A one-dimensional mixture of three Bose gases with contact repulsion

Spinless particles fill an infinite line, with ħ = 1, total density 1 and pair potentials λc δ(x − x′). We bound the ground-state energy per particle, E, at λ = 0.05, 0.1, 1 and 10.

Species | Density | Mass | c with A | c with B | c with C
A (boson) | 0.8 | 1 | 2 | 2 | 0
B (boson) | 0.1 | 1 | 2 | 4 | 3
C (boson) | 0.1 | 1 | 0 | 3 | 8

Bounds on E and e(γ) are rounded outwards (lower ones down, upper ones up). Gaps come from the printed numbers.

A Lieb–Liniger gas of density n, inverse mass μ and coupling g has the energy density μn³e(γ)/2, with γ = g/(μn). Here e rises from γ at weak coupling to π²/3, and is enclosed from its integral equation, at the unrounded γ. The lowest state of any symmetry is bosonic, so this is a lower bound for any set of species that share μ and g. Split H into such pieces, where the μ's of those that hold a species add to at most its 1/mass, and the g's of those that hold a pair to at most its λc. The pieces' energies add to a lower bound.

λ | Piece | n | μ | g | γ | e(γ) ≥ | Energy
0.05 | AB | 0.9 | 0.89 | 0.1 | 0.125 | 0.10713 | 0.034754
0.05 | BC | 0.2 | 0.108 | 0.1 | 4.63 | 1.7051 | 0.000737
0.05 | C | 0.1 | 0.892 | 0.3 | 3.36 | 1.4431 | 0.000644
So E ≥ 0.03613. Unused coupling: BC 0.05.
0.1 | AB | 0.9 | 0.93 | 0.199 | 0.238 | 0.192198 | 0.0651522
0.1 | BC | 0.2 | 0.068 | 0.201 | 14.8 | 2.56330 | 0.0006972
0.1 | A | 0.8 | 0.07 | 0.001 | 0.0179 | 0.0168651 | 0.0003022
0.1 | C | 0.1 | 0.932 | 0.599 | 6.43 | 1.97420 | 0.0009200
So E ≥ 0.06707. Unused coupling: AB 0.001, BC 0.099.
1 | AB | 0.9 | 1 | 2 | 2.22 | 1.1249 | 0.41003
1 | C | 0.1 | 1 | 8 | 80.0 | 3.1314 | 0.00157
So E ≥ 0.4116. Unused coupling: BB 2, BC 3.
10 | AB | 0.9 | 1 | 20 | 22.2 | 2.773 | 1.01076
10 | C | 0.1 | 1 | 80 | 800 | 3.273 | 0.00164
So E ≥ 1.0124. Unused coupling: BB 20, BC 30.

From above, a group of species shares one Lieb–Liniger wavefunction, with μ averaged over its particles and g over its pairs. Groups that overlap are independent, and add the mean field λc n n′ for each two of their species. Separate domains divide the line; n is then the density inside one, and its energy is weighted by its share.

λ | Group | Domain (share) | n | μ | g | γ | e(γ) ≤ | Energy
0.05 | AB | 1 (1) | 0.9 | 1 | 41/405 | 0.112 | 0.09730 | 0.035466
0.05 | C | 1 (1) | 0.1 | 1 | 0.4 | 4.00 | 1.585 | 0.000793
Mean field adds 0.001500, so E ≤ 0.03776.
0.1 | AB | 1 (1) | 0.9 | 1 | 82/405 | 0.225 | 0.18295 | 0.066685
0.1 | C | 1 (1) | 0.1 | 1 | 0.8 | 8.00 | 2.1465 | 0.001073
Mean field adds 0.003000, so E ≤ 0.07076.
1 | A | 1 (0.87) | 80/87 | 1 | 2 | 2.18 | 1.1096 | 0.37529
1 | C | 1 (0.87) | 10/87 | 1 | 8 | 69.6 | 3.1089 | 0.00205
1 | B | 2 (0.13) | 10/13 | 1 | 4 | 5.20 | 1.8013 | 0.05329
So E ≤ 0.4307.
10 | A | 1 (0.88) | 10/11 | 1 | 20 | 22.0 | 2.7686 | 0.91524
10 | C | 1 (0.88) | 5/44 | 1 | 80 | 704 | 3.2713 | 0.00211
10 | B | 2 (0.12) | 5/6 | 1 | 40 | 48.0 | 3.0325 | 0.10530
So E ≤ 1.0227.

Method | λ = 0.05 | λ = 0.1 | λ = 1 | λ = 10
E ≥, pieces of one species (0.03 s per λ) | 0.02877 | 0.05331 | 0.3132 | 0.7260
E ≥, pieces of up to two species (0.04 s) | 0.03613 | 0.06707 | 0.4116 | 1.0124
E ≥, pieces of up to three species (0.04 s) | 0.03613 | 0.06707 | 0.4116 | 1.0124
E ≤, all independent | 0.03828 | 0.07232 | 0.5033 | 2.6262
E ≤, one group | 0.03913 | 0.07410 | 0.4857 | 1.3330
E ≤, all apart | 0.05452 | 0.10122 | 0.5874 | 1.3942
E ≤, best grouping | 0.03776 | 0.07076 | 0.4307 | 1.0227
best gap/upper bound | 4.3% | 5.2% | 4.4% | 1.0%